Cutting planes from counting electrons and coupling spins: 6 electrons in 6 orbitals of FeNO⁺ with its Fe–N bond stretched to 1.95 Å

FeNO⁺, with its Fe–N bond stretched from 1.66 to 1.95 Å. Bond lengths in Å: N–O 1.17. We keep 6 electrons in 6 localized ROHF/def2-SVP orbitals of the triplet, and freeze the other 34. Filled in the mean field: 1 = sp(N), 2 = π(N–O). Half filled: 3 = π*(N–O), 4 = dδ(Fe). Empty: 5 = s(Fe), 6 = π*′(N–O).

H = Σ h_pq E_pq + ½ Σ (pq|rs)(E_pq E_rs − δ_qr E_ps), where E_pq = a_p†a_q + b_p†b_q, and a and b annihilate up and down electrons. Our bounds are for this finite model, defined by these rounded integrals, with h_pq = h_qp, (pq|rs) = (qp|rs) = (rs|pq) and all others zero. All energies are in millihartree.
h11 = −3519, h22 = −2988, h33 = −2907, h44 = −1941, h55 = −1582, h66 = −2845, h14 = 2, h15 = 188, h26 = −275, h45 = −10
(11|11) = 759, (11|22) = 433, (11|33) = 552, (11|44) = 317, (11|55) = 262, (11|66) = 546, (22|22) = 604, (22|33) = 505, (22|44) = 197, (22|55) = 182, (22|66) = 570, (33|33) = 571, (33|44) = 247, (33|55) = 214, (33|66) = 540, (44|44) = 868, (44|55) = 357, (44|66) = 244, (55|55) = 273, (55|66) = 210, (66|66) = 605
(12|12) = 30, (13|13) = 79, (14|14) = 1, (15|15) = 17, (16|16) = 71, (23|23) = 15, (25|25) = 1, (26|26) = 181, (34|34) = 1, (35|35) = 3, (36|36) = 23, (45|45) = 10, (46|46) = 1, (56|56) = 3
(11|14) = −2, (11|15) = −79, (11|26) = 155, (11|45) = 4, (22|14) = −4, (22|15) = −35, (22|26) = −66, (22|45) = 1, (33|14) = −3, (33|15) = −52, (33|26) = 34, (33|45) = 3, (44|14) = 11, (44|15) = 7, (44|26) = 44, (44|45) = 26, (55|14) = 3, (55|15) = 1, (55|26) = 34, (55|45) = 5, (66|14) = −4, (66|15) = −53, (66|26) = 23, (66|45) = 2
(12|16) = 45, (12|24) = −1, (12|25) = −3, (12|46) = −1, (12|56) = −6, (13|34) = −1, (13|35) = −8, (14|15) = 1, (14|26) = −1, (14|45) = 1, (15|26) = −23, (16|24) = −2, (16|25) = −5, (16|46) = −2, (16|56) = −10, (23|36) = 5, (25|56) = 1, (26|45) = 1

How far can a lower bound on the energy E of the lowest triplet be raised by linear inequalities that can be derived by hand, with no new matrix conditions? The variational 2-RDM (two-electron reduced density matrix) lower bound, or bootstrap, is a semidefinite program. Its unknowns are the one- and two-body moments (expectation values), and it minimizes ⟨H⟩ under conditions that the true state meets. The moments that it finds, the minimizer, need not be those of any state. They can be taken real, and averaged over spin rotations and the changes of orbitals' signs that leave H unchanged. For an open shell, averaging over rotations makes the program smaller but the bound weaker. We start with the sum rules ⟨N⟩ = 6, ⟨E_pq N⟩ = 6⟨E_pq⟩ and ⟨S²⟩ = 2, and with ⟨O†O⟩ ≥ 0 for every O that removes two electrons (the P condition), adds two (Q) or moves one (G). At each step we try several further conditions, and keep the cheapest that gains at least three quarters as much as the best.

For orbital 1, say, α1 = a1†a1, β1 = b1†b1, α1′ = 1 − α1, n1 = E11, m1 = 2 − n1, q1 = n1 − 1, S1 is its spin, and z1, s1 and d1 project on zero, single and double occupation. A configuration lists the number of electrons in each orbital. The upper bound comes from a trial state, here the lowest triplet eigenvector, at −11578.093. Its main configurations, with their weights rounded down, are 221100 94.9%, 201102 4.4%, 211101 0.26%, 021102 0.19%, 111111 0.09%, 121110 0.03%. Numbers are computed in floating point unless they are called proved. Proved bounds are rounded outwards. Unproved energies and gains can be off by 1 in their last digit, as we round them so that they add up. Working uses the printed numbers, an expectation value given without working uses the unrounded moments, and a 0 may be a small number rounded.

Step 1. P, Q and G give −11581.032, which leaves a gap of 2.939. We show a few of the moments, rounded, in units of 10⁻⁴. We mostly pick ones that differ a lot from the trial state's, or that a test below depends on.
moment | meaning | trial state | minimizer
d6 | π*′(N–O) doubly occupied | 462 | 483
S2·S3 | spin correlation of π(N–O) and π*(N–O) | −15 | 204
S2·S4 | spin correlation of π(N–O) and dδ(Fe) | −2 | −216
S3·S6 | spin correlation of π*(N–O) and π*′(N–O) | 7 | 263
S4·S6 | spin correlation of dδ(Fe) and π*′(N–O) | 5 | 172
E62² | a pair from π(N–O) to π*′(N–O) | −4100 | −4188
E51E62 | electrons from sp(N) to s(Fe) and from π(N–O) to π*′(N–O) | 540 | 818
Against the trial state, the minimizer changes the terms of H that move no electrons by +2.44. Among the others, it saves most on moving a pair from π(N–O) to π*′(N–O) (−1.59), then two electrons from sp(N) and π(N–O) to s(Fe) and π*′(N–O) (−1.16), then an electron from sp(N) to s(Fe) (−1.04).

To find the numbered tests, we scan thousands of simple inequalities at the minimizer, and pick a few that it breaks, favouring short ones with a large estimated gain. For contrast, we sometimes add one that it meets.

(1) X = β3 + α6 − α2′ takes integer values, so X(X − 1) ≥ 0.
⟨½X(X − 1)⟩ = ⟨α2′ − α2′β3 − α2′α6 + β3α6⟩ = 491 − 325 − 488 + 179 = −143, which is impossible. The trial state gives 15.9.

(2) The spin of π*(N–O) can couple to π*′(N–O) only while that holds one electron, and S3·S6 is −¾ in a singlet and ¼ in a triplet. So S3·S6 ≤ ¼ s6.
⟨¼ s6 − S3·S6⟩ = ¼(101) − 263 ≈ −238, which is impossible. The trial state gives 1.9.

(3) Let F be the part of H on π(N–O), π*(N–O) and π*′(N–O), with the mean field of electrons outside (2 in orbital 1, 1 in orbital 4), which makes h22 = −1955, h33 = −1635.5, h66 = −1580.5, h23 = 0, h26 = 34 and h36 = 0.
Diagonalizing it for each number of electrons and spin that can occur there, and rounding down to eighths, shows that F is at least: (0, 0) 0, (1, ½) −1958.125, (2, 0) −3354.5, (2, 1) −3146.5, (3, ½) −3986.5, (3, 3/2) −3775, (4, 0) −4055.75, (4, 1) −4052.625, (5, ½) −3587.125, (6, 0) −2540.
With X = n2 + n3 + n6 − 3 and T = S2 + S3 + S6, it follows that F ≥ L = −4039.5 − 420 X + 265 X² + 70 T². This is a subsystem constraint.
As plain numbers, the minimizer has ⟨F⟩ = −3986.83, ⟨X⟩ = 0.0043, ⟨X²⟩ = 0.0056 and ⟨T²⟩ = 0.8474, so ⟨F − L⟩ = −3986.83 + 4039.5 + 420(0.0043) − 265(0.0056) − 70(0.8474) ≈ −6.33, which is impossible. The trial state gives 1.46. Mixing in 6.33/7.79 ≈ 81% of the trial state would repair it, so alone it can close at most that much of the gap.

A triangle inequality says that the probabilities of an occupation pattern on three spin orbitals and of its opposite have a nonnegative sum.
A condition's cost is its number of Lagrange multipliers: one for an equation or inequality, and r(r + 1)/2 for each spin block with r rows, which makes 2034 for P, Q and G. Its gain is the rise in the bound when we add it and solve again.
condition | cost | gain
(1) alone | 1 | 0.918
(2) alone | 1 | 0.946
(3) alone | 1 | 0.650
(1), (2) and (3) | 3 | 1.176
(2) for every choice of orbitals | 30 | 1.241
(1) for every choice of orbitals | 60 | 1.089
all triangle inequalities | 440 | 1.213
We keep (2) alone, and the gap falls to 1.993.

Step 2.
moment | meaning | trial state | minimizer
q3 | excess electrons in π*(N–O) | 0 | −28
q3n5 | excess electrons in π*(N–O) times electrons in s(Fe) | 0 | 22
S2·S3 | spin correlation of π(N–O) and π*(N–O) | −15 | 184
S2·S4 | spin correlation of π(N–O) and dδ(Fe) | −2 | −183
E51E62 | electrons from sp(N) to s(Fe) and from π(N–O) to π*′(N–O) | 540 | 860

(4) An orbital that is empty or doubly occupied acts as a spin ½ (Anderson's pseudospin), which adding a pair flips. W = ¼[(n3 − 1)(n5 − 1) − (E35² + E53²)] is a product of the pseudospins of π*(N–O) and s(Fe). It is ¼ or −¾ if neither is singly occupied, and otherwise 0. So W ≤ ¼(1 − s3).
⟨¼(1 − s3) − W⟩ = ⟨¼ + ¼ q3 − ¼ s3 − ¼ q3n5 + ½ E53²⟩ = 2500 + ¼(−28) − ¼(9972) − ¼(22) + ½(0) = −5.5, which is impossible. The trial state gives 0.

(5) The spin of π(N–O) can't pair fully with dδ(Fe) and π*′(N–O) at once. They have spin j ≤ 1, and its product with a spin ½ is at least −(j + 1)/2. So S2·(S4 + S6) ≥ −s2.
⟨s2 + S2·S4 + S2·S6⟩ = 43 + (−183) + (−20) = −160, which is impossible. The trial state gives 16.9.

(6) The spin of π*(N–O) can couple to π(N–O) only while that holds one electron. So S2·S3 ≤ ¼ s2.
⟨¼ s2 − S2·S3⟩ = ¼(43) − 184 ≈ −173, which is impossible. The trial state gives 24.5.

condition | cost | gain
(4) alone | 1 | 0.029
(5) alone | 1 | 0.022
(6) alone | 1 | 0.249
(4) for every choice of orbitals | 30 | 0.035
(6) for every choice of orbitals | 30 | 0.295
(5) for every choice of orbitals | 60 | 0.025
(1) for every choice of orbitals | 60 | 0.237
all triangle inequalities | 440 | 0.345
We keep (6) for every choice of orbitals, and the gap falls to 1.698.

Step 3.
moment | meaning | trial state | minimizer
n5 | electrons in s(Fe) | 18 | 58
q3 | excess electrons in π*(N–O) | 0 | −27
m2q3 | holes in π(N–O) times excess electrons in π*(N–O) | 0 | 63
q3q4 | excess electrons in π*(N–O) times excess electrons in dδ(Fe) | 0 | −17
E51E62 | electrons from sp(N) to s(Fe) and from π(N–O) to π*′(N–O) | 540 | 811

(7) X = −q3 − q4, or 2 less the electrons in π*(N–O) and dδ(Fe), takes integer values, so X² ≥ X.
⟨X⟩ = ⟨−q3 − q4⟩ = −(−27) − (−21) = 48
⟨X²⟩ = ⟨2 − s3 − s4 + 2 q3q4⟩ = 20000 − 9972 − 9979 + 2(−17) = 15
⟨½X(X − 1)⟩ = ½(15) − ½(48) = −16.5, which is impossible. The trial state gives 0.1.

(8) X = α3 + β3 − β2′ takes integer values, so X(X − 1) ≥ 0.
⟨½X(X − 1)⟩ = ⟨β2′ − β2′α3 − β2′β3 + α3β3⟩ = 468 − 253 − 247 + 0 = −32, which is impossible. The trial state gives 0.

(9) Let T = S1 + S3 + S5, the spin of sp(N), π*(N–O) and s(Fe), and X = s3 − s1 − s5. If just 3 is singly occupied, X = 1 and a spin is left over, so T² ≥ ¾. Otherwise X ≤ 0. So T² ≥ ¾X.
⟨T² − ¾X⟩ = ⟨(3/2) s1 + (3/2) s5 + 2 S1·S3 + 2 S1·S5 + 2 S3·S5⟩ = (3/2)(18) + (3/2)(39) + 2(4) + 2(−14) + 2(−26) = 13.5, so it holds. The trial state gives 28.6.

(10) W = ¼[(n3 − 1)(n5 − 1) + (E35² + E53²)] is a product of the pseudospins of π*(N–O) and s(Fe). It is ¼ or −¾ if neither is singly occupied, and otherwise 0. So W ≤ ¼(1 − s3).
⟨¼(1 − s3) − W⟩ = ⟨¼ + ¼ q3 − ¼ s3 − ¼ q3n5 − ½ E53²⟩ = 2500 + ¼(−27) − ¼(9972) − ¼(19) − ½(1) = −5, which is impossible. The trial state gives 0.

condition | cost | gain
(7) alone | 1 | 0.063
(8) alone | 1 | 0.061
(10) alone | 1 | 0.028
(7), (8) and (10) | 3 | 0.112
(7) for every choice of orbitals | 15 | 0.108
(8) for every choice of orbitals | 30 | 0.064
(10) for every choice of orbitals | 30 | 0.038
(9) for every choice of orbitals | 60 | 0.000
(1) for every choice of orbitals | 60 | 0.000
all triangle inequalities | 440 | 0.098
The last addition has cut the gain of (1) for every choice of orbitals from 0.237 to 0.000. We keep (7), (8) and (10), and the gap falls to 1.586.

Step 4.
moment | meaning | trial state | minimizer
n5 | electrons in s(Fe) | 18 | 60
z1 | sp(N) empty | 20 | 31
q4n5 | excess electrons in dδ(Fe) times electrons in s(Fe) | −2 | −34
S2·S3 | spin correlation of π(N–O) and π*(N–O) | −15 | 10
E51E62 | electrons from sp(N) to s(Fe) and from π(N–O) to π*′(N–O) | 540 | 801
Against the trial state, the minimizer changes the terms of H that move no electrons by +2.27. Among the others, it saves most on moving two electrons from sp(N) and π(N–O) to s(Fe) and π*′(N–O) (−1.08), then an electron from sp(N) to s(Fe) (−1.02), then an electron from π(N–O) to π*′(N–O) (−0.77).

(11) X = q4 + n5, the electrons in dδ(Fe) and s(Fe) less 1, takes integer values, so X² ≥ X.
⟨X⟩ = ⟨q4 + n5⟩ = −18 + 60 = 42
⟨X²⟩ = ⟨1 + n5 − s4 + 2 d5 + 2 q4n5⟩ = 10000 + 60 − 9982 + 2(10) + 2(−34) = 30
⟨½X(X − 1)⟩ = ½(30) − ½(42) = −6, which is impossible. The trial state gives 1.

(12) W = 3 S1·S5 + 2 S1·S2 vanishes unless sp(N) has an unpaired electron. If only orbital 5 has one too, W ≥ −9/4, and if only 2 has, W ≥ −3/2. If both have, W is 5/4 in the quartet and −5/4 ± ½√7 in the doublets. So, rounding down, W ≥ −(21/8) s1.
⟨(21/8) s1 + 3 S1·S5 + 2 S1·S2⟩ = (21/8)(17) + 3(−14) + 2(−8) ≈ −13.4, which is impossible. The trial state gives 9.2. So alone it can close at most 13.4/22.6 ≈ 59% of the gap.

condition | cost | gain
(11) alone | 1 | 0.042
(12) alone | 1 | 0.010
(11) for every choice of orbitals | 15 | 0.042
(9) for every choice of orbitals | 60 | 0.000
(12) for every choice of orbitals | 120 | 0.010
all triangle inequalities | 440 | 0.003
We keep (11) alone, and the gap falls to 1.544.

Step 5. The unit is now 10⁻⁵.
moment | meaning | trial state | minimizer
d5 | s(Fe) doubly occupied | 10 | 147
s3 | π*(N–O) singly occupied | 100000 | 99658
q4n5 | excess electrons in dδ(Fe) times electrons in s(Fe) | −19 | −365
S2·S4 | spin correlation of π(N–O) and dδ(Fe) | −24 | 92
E51 | an electron from sp(N) to s(Fe) | 1840 | 2921

(13) The spin of s(Fe) can't pair fully with sp(N), π*(N–O) and π*′(N–O) at once. They have spin j ≤ 3/2. So S5·(S1 + S3 + S6) ≥ −(5/4) s5.
⟨(5/4) s5 + S1·S5 + S3·S5 + S5·S6⟩ = (5/4)(233) + (−108) + (−249) + (−124) ≈ −190, which is impossible. The trial state gives 60. So alone it can close at most 190/250 ≈ 76% of the gap.

(14) X = α3 + α4 + β4 + α5 − 1 takes integer values, so X(X − 1) ≥ 0.
⟨½X(X − 1)⟩ = ⟨1 − α3 − α4 − β4 − α5 + α3α4 + α3β4 + α3α5 + α4β4 + α4α5 + β4α5⟩ = 100000 − 49958 − 49892 − 49892 − 264 + 33190 + 16595 + 75 + 0 + 46 + 35 = −65, which is impossible. The trial state gives 34. So alone it can close at most 65/99 ≈ 66% of the gap.

(15) While dδ(Fe) holds one electron, the other orbitals have spin ½ or 3/2, to make 1 in all. Then S4·S = ½(S² + S4² − (S − S4)²) is 1 or −½. So S4·S ≤ s4.
⟨S4·S⟩ = ⟨¾ s4 + S1·S4 + S2·S4 + S3·S4 + S4·S5 + S4·S6⟩ = ¾(99782) + (−2) + 92 + 24892 + 16 + 136 = 99970.5
⟨s4 − S4·S⟩ = 99782 − 99970.5 = −188.5, which is impossible. The trial state gives 0.8.

condition | cost | gain
(13) alone | 1 | 0.021
(14) alone | 1 | 0.026
(15) alone | 1 | 0.015
(12) alone | 1 | 0.001
(13), (14) and (15) | 3 | 0.032
(15) for every choice of orbitals | 6 | 0.016
(14) for every choice of orbitals | 60 | 0.036
(12) for every choice of orbitals | 120 | 0.025
all triangle inequalities | 440 | 0.014
We keep (13), (14) and (15), and the gap falls to 1.512.

Erdahl's T1 condition is ⟨O†O + OO†⟩ ≥ 0 for any sum O of products of three annihilators. The three-body terms cancel. T2 is like T1, but for products of a creator followed by two annihilators. T2′ extends T2 by letting each of its two squares add its own single annihilators, on any of the same orbitals, to O.
These five additions cost 38, and close 49% of the gap. Leaving out each addition in turn would lose 0.000, 0.353, 0.117, 0.068 and 0.032. So (2) could now be dropped. For comparison, P, Q and G would leave 1.030 with all of T1 at a cost of 2695, or 0.033 with all of T2′ at a cost of 30201. On top of all of T2′, our inequalities would still gain 0.002, so it doesn't imply them all.

For the member of the multiplet with Sz = S, which S₊ annihilates, instead of the average over rotations, P, Q and G alone would cost 5772 and leave an energy gap of 0.498.

For the conditions that we kept, the Lagrange multipliers write H as a constant plus terms with nonnegative expectation values (a sum-of-squares certificate, too long to print). Rounding them and the trial state, checking in exact arithmetic and rounding the result outwards proves −11579.605 ≤ E ≤ −11578.093.
Evaluating the certificate in the trial state shows where the remaining gap is, rounded so as to add up: 0.076 in P, 0.211 in Q, 1.049 in G, 0.005 in (2), 0.134 in (6) for every choice of orbitals, 0.016 in (11) and 0.021 in (13), (14) and (15). The other condition has under 0.001.